Quantum Max Cut on a graph with 6 vertices and 11 edges

On 6 qubits, hᵢⱼ = (1 − SWAPᵢⱼ)/2 projects on a singlet. Bound the top eigenvalue λ of Σ hᵢⱼ over the 11 edges 1–2, 1–5, 2–3, 2–4, 2–5, 3–4, 3–5, 3–6, 4–5, 4–6, 5–6.

Bounds are rounded outwards (lower ones down, upper ones up). Percentages come from the printed bounds, and the share of λ that the matching achieves is rounded down.

Any state's score bounds λ from below. A maximum cut, {1,3,4} | {2,5,6}, misses 2–5, 3–4, 5–6, and scores 8/2 as a product state. Singlets on the matching 1–5, 2–4, 3–6 leave 1/4 on the other edges, and score 3 + 8/4 = 5.

From above, a star of d edges has Σh ≤ (d+1)/2, so the positive parts of 2⟨h⟩ − 1 form a fractional matching. Its dual, yᵢ + yⱼ ≥ 1 with y = 1/2 on every vertex, gives λ ≤ (11 + 3)/2 = 7.

Squares of Hermitian operators are nonnegative, and expand by h² = h and {hᵢⱼ, hᵢₖ} = (hᵢⱼ + hᵢₖ − hⱼₖ)/2. Images are under (3 4).
  (2 − (h₁₂ + h₂₃ + h₂₄))² = 4 − 2(h₁₂ + h₂₃ + h₂₄) − 0.5(h₁₃ + h₁₄ + h₃₄), weight 30
  (7 − 4(h₂₃ + h₃₄ + h₃₆) − 3h₃₅)² = 49 − 18(h₂₃ + h₃₄ + h₃₆) − 15h₃₅ − 8(h₂₄ + h₂₆ + h₄₆) − 6(h₂₅ + h₄₅ + h₅₆), weight 6, 2 images
  (3 − 2h₁₅ − (h₃₅ + h₄₅ + h₅₆))² = 9 − 5h₁₅ − 3(h₃₅ + h₄₅ + h₅₆) − (h₁₃ + h₁₄ + h₁₆) − 0.5(h₃₄ + h₃₆ + h₄₆), weight 12
  (3 − 2(h₁₂ + h₁₅ + h₂₅))² = 9 − 6(h₁₂ + h₁₅ + h₂₅), weight 26
  (3 − 2(h₃₅ + h₃₆ + h₅₆))² = 9 − 6(h₃₅ + h₃₆ + h₅₆), weight 9, 2 images
The weighted sum is ≥ 0, with constant 30×4 + 2×6×49 + 12×9 + 26×9 + 2×9×9 = 1212. Dropping non-edges, each coefficient of −h should reach 216:
  1–2: 30×2 + 26×6 = 216
  1–5: 12×5 + 26×6 = 216
  2–3, 2–4: 30×2 + 6×18 + 6×8 = 216
  2–5: 2×6×6 + 26×6 = 228
  3–4: 30×0.5 + 2×6×18 + 12×0.5 = 237
  3–5, 4–5: 6×15 + 6×6 + 12×3 + 9×6 = 216
  3–6, 4–6: 6×18 + 6×8 + 12×0.5 + 9×6 = 216
  5–6: 2×6×6 + 12×3 + 2×9×6 = 216
So λ ≤ 1212/216 < 5.6112.

Diagonalization certifies 5.45160 ≤ λ ≤ 5.45161. Measured from the lower end, the stars are 28% off and these squares 2.9%. At level k of a hierarchy, a semidefinite program finds the best sum of squares of degree-k polynomials in Paulis or swaps:
  Pauli level 1 (11 moments): λ ≤ 6.5474, 20% off
  swap level 1 (38 moments): λ ≤ 5.45161, <0.001% off
  Pauli level 2 (38 moments): λ ≤ 5.45161, <0.001% off
  swap level 2 (47 moments, 0.1 s): λ ≤ 5.45161, <0.001% off

Total spin 3 scores 0. For each lower total spin S, the top eigenvalue, and its bound from swap level 1 with ⟨hS²⟩ = S(S+1)⟨h⟩ imposed:
  S = 2, irrep [5,1], dimension 6 − 1 = 5: 3; bound 3.001
  S = 1, irrep [4,2], dimension 15 − 6 = 9: x/2 ≈ 4.741, where x³ − 23x² + 173x − 425 = 0; bound 4.741
  S = 0, irrep [3,3], dimension 20 − 15 = 5: x/2 ≈ 5.452, where x³ − 26x² + 220x − 604 = 0; bound 5.452
Only S = 0 has a bound reaching λ.

By the printed squares alone, the matching achieves 5/5.6112 ≥ 89.1% of λ.